TE gap above band 2 of a rectangular photonic crystal of round holes, with plane group p2mm

Light in the plane of an infinite crystal obeys −∇·(∇H/ε) = (2πν)² H, for the field perpendicular to the plane, where ν is 1 over the vacuum wavelength. The cell is spanned by perpendicular vectors of lengths 1 and 1.25. With centres in fractional coordinates, ε = 1 in a disc of radius 0.32 centred at (1/2, 1/2); ε = 1 in a disc of radius 0.25 centred at (0, 0); and ε = 12 elsewhere. Bound max ν₂(k) and min ν₃(k) over the Brillouin zone.

Bounds, including that on |k|, are rounded outwards (lower ones down, upper ones up). So are the percentages that bound gap/midgap, which come from the printed bounds on ν.

Wave vectors are listed in the reciprocal basis, so exp(2πi G·r) is periodic for integers G = (h, j), and |G|² = h² + 0.64j². The discs fill f = π×0.32²/1.25 ≈ 0.25736 and π×0.25²/1.25 ≈ 0.15708 of the cell. So 1/ε has mean 0.4632 and Fourier coefficients (11/12) × Σ f F S, where F = 2J₁(x)/x at x = 2π|G| × radius, and S is the mean of exp(−2πi G·r) over the centres. These are the first few, with each entry calculated from unrounded values:

G | G² | x | F | S | coefficient
(0, 1) | 0.64 | 1.61, 1.26 | 0.710, 0.815 | −1, 1 | −0.0500
(1, 0) | 1 | 2.01, 1.57 | 0.573, 0.722 | −1, 1 | −0.0313
(1, 1) | 1.64 | 2.57, 2.01 | 0.371, 0.573 | 1, 1 | 0.1700
(0, 2) | 2.56 | 3.22, 2.51 | 0.158, 0.393 | 1, 1 | 0.0939
(1, 2) | 3.56 | 3.79, 2.96 | 0.008, 0.238 | −1, 1 | 0.0323
(2, 0) | 4 | 4.02, 3.14 | −0.037, 0.181 | 1, 1 | 0.0174
(2, 1) | 4.64 | 4.33, 3.38 | −0.084, 0.110 | −1, 1 | 0.0356

Write [g] for a function's matrix in the kept plane waves. Ritz's method, with [1/ε], gives upper bounds. By Cauchy–Schwarz, multiplication by a positive g is at least the operator that is [1/g]⁻¹ on those waves and 0 on the rest. Apply that to g = 1/ε − 1/c, with a constant c > 12. The omitted waves then decouple and see ε = c. So replacing [1/ε] by 1/c + [1/g]⁻¹ gives lower bounds, so long as each omitted wave has |k + G|² ≥ cν².

For example, at k = (0, 1/2) keep the two waves with |k + G|² = 0.16, the next having 1.16. The better standing wave puts 0.4144 − 0.0546 of its squared gradient in the discs, so its Ritz value is ν² ≈ 0.16×(0.3598/1 + 0.6402/12), and ν₁ ≤ 0.258. For ν = 0.136, c ≈ 62.72, and the replacement's smaller eigenvalue is 1/c + 1/(0.3598×1.0162 + 0.6402×14.839) ≈ 0.1173, at least ν²/|k|² ≈ 0.1156. So ν₁ ≥ 0.136 there.

Symmetry and time reversal leave 1/4 of the zone, a quadrilateral with corners Γ = (0, 0), Y = (0, 1/2), X = (1/2, 0) and S = (1/2, 1/2). There |k| ≤ 0.641, so c = (least omitted |G| − 0.641)²/0.41², rounded down, serves up to ν = 0.41. The usual inverse rule, [ε]⁻¹, is the limit c → ∞, which has no such guarantee. Where a coarse search puts the edges:

waves | next G² | c | ν₂ at (1/8, 0) | ν₃ at S | ν₃ by the inverse rule | time
21 | 5.76 | 18.4 | [0.263, 0.365] | [0.284, 0.418] | 0.313 | 7 ms
59 | 16 | 67.1 | [0.276, 0.303] | [0.313, 0.363] | 0.316 | 13 ms
199 | 51.56 | 254 | [0.277, 0.292] | [0.318, 0.341] | 0.318 | 75 ms
603 | 153 | 818 | [0.2782, 0.2849] | [0.319, 0.332] | 0.319 | 0.8 s

With 603 waves, the symmetry points and corners have:

k | vacuum ν² | ν₂ | ν₃
Γ | 0, 16/25 (×2) | [0.278, 0.286] | [0.373, 0.386]
Y | 4/25 (×2), 29/25 (×4) | [0.174, 0.181] | [0.383, 0.395]
X | 1/4 (×2), 0.89 (×4) | [0.207, 0.214] | [0.360, 0.371]
S | 0.41 (×4) | [0.217, 0.223] | [0.319, 0.332]

The quadratic form is convex in k. So on a triangle, the top Ritz value in the centre's two lowest states is greatest at a corner, and bounds ν₂ from above. Five triangles give ν₂ ≤ 0.342:

corners | its ν there
Γ, Y, (1/4, 1/4) | 0.342, 0.232, 0.279
Γ, (1/4, 0), (1/4, 1/4) | 0.325, 0.298, 0.287
(1/4, 0), X, (1/4, 1/4) | 0.293, 0.262, 0.300
(1/4, 1/4), Y, S | 0.269, 0.249, 0.297
(1/4, 1/4), X, S | 0.295, 0.279, 0.281

For ν₃, take the lower-bound form, replace it by its tangent in k at the centre, and add a large penalty, of rank two, on its own two lowest states there. The least eigenvalue is then at most ν₃², and concave in k, so it's least at a corner. Five triangles give ν₃ ≥ 0.290:

corners | its ν there
Γ, Y, (1/4, 1/4) | 0.358, 0.370, 0.332
Γ, X, (1/4, 1/4) | 0.353, 0.319, 0.340
(1/4, 1/4), Y, (1/4, 1/2) | 0.334, 0.375, 0.348
(1/4, 1/4), (1/4, 1/2), S | 0.341, 0.347, 0.298
(1/4, 1/4), X, S | 0.324, 0.345, 0.290

Now bisect the worst cell repeatedly, each half keeping its parent's bound if that is better.

triangles | max ν₂ ≤ | min ν₃ ≥ | gap/midgap ≥ | time
2 + 2 | 0.426 | 0.231 | not proved | 0.9 s
5 + 5 | 0.342 | 0.290 | not proved | 2.8 s
20 + 20 | 0.291 | 0.318 | 8.8% | 11 s
80 + 20 | 0.286 | 0.318 | 10.5% | 18 s

So 0.286 < ν < 0.318 has no TE mode. Conversely ν₂ ≥ 0.2782 at (1/8, 0) and ν₃ ≤ 0.332 at S, which encloses both edges and limits the ratio to 17.7%. Before rounding, the cutoff's uncertainty in those two levels makes up 97% of the enclosures' combined width. The Ritz states of ν₂ at Γ and ν₃ at S hold 93% and 77% of their electric energy where ε = 12.

TM modes fill this gap: band 4 runs from below 0.274 at S to above 0.354 at Y.

With 293 waves and other sizes:

radius | max ν₂ | min ν₃
0.29, 0.22 | [0.262, 0.271] | [0.287, 0.303]
0.31, 0.24 | [0.272, 0.282] | [0.307, 0.325]
0.33, 0.26 | [0.284, 0.298] | [0.330, 0.350]
0.35, 0.28 | [0.300, 0.318] | [0.356, 0.378]

Raising ε anywhere lowers every frequency, so 0.298 < ν < 0.307 stays free of TE modes even if each radius errs independently by up to 0.01.